The 3sσ level of BBe⁸⁺ at R = 0.6 bohr

An electron in ℝ³ has H = −½Δ − 5/r_A − 4/r_B in atomic units, with A and B fixed 0.6 apart. In ξ = (r_A+r_B)/0.6 and η = (r_B−r_A)/0.6, 3sσ has axial angular momentum m = 0, 2 nodes in ξ and no node in η. We enclose the 3sσ eigenvalue E.

Bounds are rounded outwards (lower ones down, upper ones up). Gaps and percentages come from the printed numbers, unless stated otherwise.

At R = 0 the level is the 3s state of charge 9, at −9/2. At large R, 3sσ becomes A's n = 3 parabolic state with n₁ = 2, n₂ = 0, at −25/18.

With E = −(50/9)p², 2r_Ar_B(H−E) splits into
X = −∂(ξ²−1)∂ + p²(ξ²−1) − 5.4ξ on ξ > 1 and Y = −∂(1−η²)∂ + p²(1−η²) − 0.6η on |η| < 1.
Let α be X's third eigenvalue, and β Y's lowest. Both grow with p, and they cancel at the p of 3sσ. So any p and λ with α ≥ λ ≥ −β prove E ≥ −(50/9)p², and the reverse inequalities prove the reverse.

For a lower bound take p = 0.785 and λ = −0.3, and put ν = 5.4/2p = 540/157 and x = 1.57(ξ−1). Expand in Laguerre functions, f = e^(−x/2) Σ cₖLₖ(x). X is the diagonal 3.14(k+1/2) − ν(ν−1) − 5.4, plus D†D with D = x d/dx + x/2 − 383/157. D†D is a sum of squares that link neighbouring k. Dropping the squares that reach k ≥ 4 can only lower X + 0.3. It leaves a diagonal tail ≥ 0.639 and this form, exact in the proof and rounded here:
−11.92c₀² − 8.781c₁² − 5.641c₂² − 2.501c₃² + (2.439c₀ + c₁)² + (1.439c₁ + 2c₂)² + (0.4395c₂ + 3c₃)².
Gaussian elimination, here and below on the exact form, gives the pivots −5.97 (c₀), −4.71 (c₁), 0.312 (c₂), 0.923 (c₃). Each negative one counts an eigenvalue under λ, and with 2 negative pivots, α ≥ −0.3.

On series Σ (2l+1)uₗPₗ(η) of Legendre polynomials, Y − 0.3 has the form Σ [(2l+1)(l²+l−0.9)uₗ² + 0.6(l+1)(uₗ−uₗ₊₁)² + 0.616225(l+1)(l+2)(uₗ−uₗ₊₂)²/(2l+3)]. Dropping the squares that reach l ≥ 4 leaves a tail ≥ 19.1 and this symmetric 4×4 band matrix:
l | diagonal | to l+1 | to l+2 | pivot
0 | 0.1108 | −0.6 | −0.4108 | 0.111
1 | 5.839 | −1.2 | −0.7395 | 2.59
2 | 28.91 | −1.8 | – | 22.9
3 | 80.24 | – | – | 79.7
With no negative pivot, β ≥ 0.3 and E ≥ −(50/9)(0.785)² ≥ −3.424.

For an upper bound keep every square, but set the coefficients with k ≥ 4 or l ≥ 4 to zero, which can only raise α and β. At p = 0.78, λ = −0.35 and ν = 45/13, X + 0.35 gives
−12.01c₀² − 8.891c₁² − 5.771c₂² − 2.651c₃² + (2.462c₀ + c₁)² + (1.462c₁ + 2c₂)² + (0.4615c₂ + 3c₃)² + (−0.5385c₃)²,
with pivots −5.95 (c₀), −4.74 (c₁), 0.246 (c₂), −1.15 (c₃), so α < −0.35. Y − 0.35 gives Σ [(2l+1)(l²+l−0.95)uₗ² + 0.6(l+1)(uₗ−uₗ₊₁)² + 0.6084(l+1)(l+2)(uₗ−uₗ₊₂)²/(2l+3)], which is about −0.36 at (u₀, u₁, u₂, u₃) = (8, 1, 0, 0). So β < 0.35 and E < −3.380.

Keeping N Laguerre and L Legendre terms, and tuning p, gives these bounds on E. The spreads are the distances between the two bounds on α, and on β, at the true p.
N | L | α spread | β spread | lower | upper | gap/(−E) | time
0 | 0 | – | – | −5.87 | none | – | 5 ms
4 | 2 | 0.009 | 0.4 | −3.56 | −3.39 | 5.0% | 6 ms
4 | 4 | 0.009 | 0.0004 | −3.3994 | −3.3961 | 0.097% | 6 ms
5 | 4 | 0.001 | 0.0004 | −3.39922 | −3.39870 | 0.015% | 6 ms
6 | 6 | 0.0002 | 3×10⁻⁸ | −3.399038 | −3.398969 | 0.0020% | 6 ms
8 | 6 | 1×10⁻⁵ | 3×10⁻⁸ | −3.3990213 | −3.3990177 | 0.00011% | 7 ms
10 | 6 | 8×10⁻⁷ | 3×10⁻⁸ | −3.39902027 | −3.39901997 | 8.8×10⁻⁶% | 7 ms
The first row, with no squares, solves 10p + 2.7/p − 7.29/p² = 6. With long cuts but one whole group of squares omitted, the bound is −5.29 without D†D (56% too low), −3.60 without 0.6(1−η) (5.9% too low) and −3.55 without p²(1−η²) (4.4% too low).

Uncertified, the eigenfunctions of X and Y for 3sσ have ⟨ξ⟩ = 3.130, ⟨ξ²⟩ = 16.00, ⟨η⟩ = 0.217 and ⟨η²⟩ = 0.366. So ⟨1/r_A⟩ = (10/3)(3.130 + 0.217)/(16.00 − 0.366) = 0.714, ⟨1/r_B⟩ = (10/3)(3.130 − 0.217)/(16.00 − 0.366) = 0.621. Their unrounded values give ⟨−½Δ⟩ = 2.65 and, by the virial theorem, dE/dR = 1.2.

Changing the number of ξ nodes from 2, cuts that reach a gap of 0.01% before rounding give:
level | ξ, η nodes | p | N | L | E
1sσ | 0, 0 | 1.9 | 3 | 6 | [−19.941, −19.939]
2sσ | 1, 0 | 1.1 | 4 | 5 | [−6.7556, −6.7552]
3sσ | 2, 0 | 0.78 | 6 | 4 | [−3.3992, −3.3989]
4sσ | 3, 0 | 0.61 | 8 | 4 | [−2.0427, −2.0426]
5sσ | 4, 0 | 0.50 | 15 | 4 | [−1.3620, −1.3619]
Written as −81/(2(n−δ)²), their midpoints have the quantum defects δ ≈ −0.425, −0.449, −0.452, −0.453 and −0.453.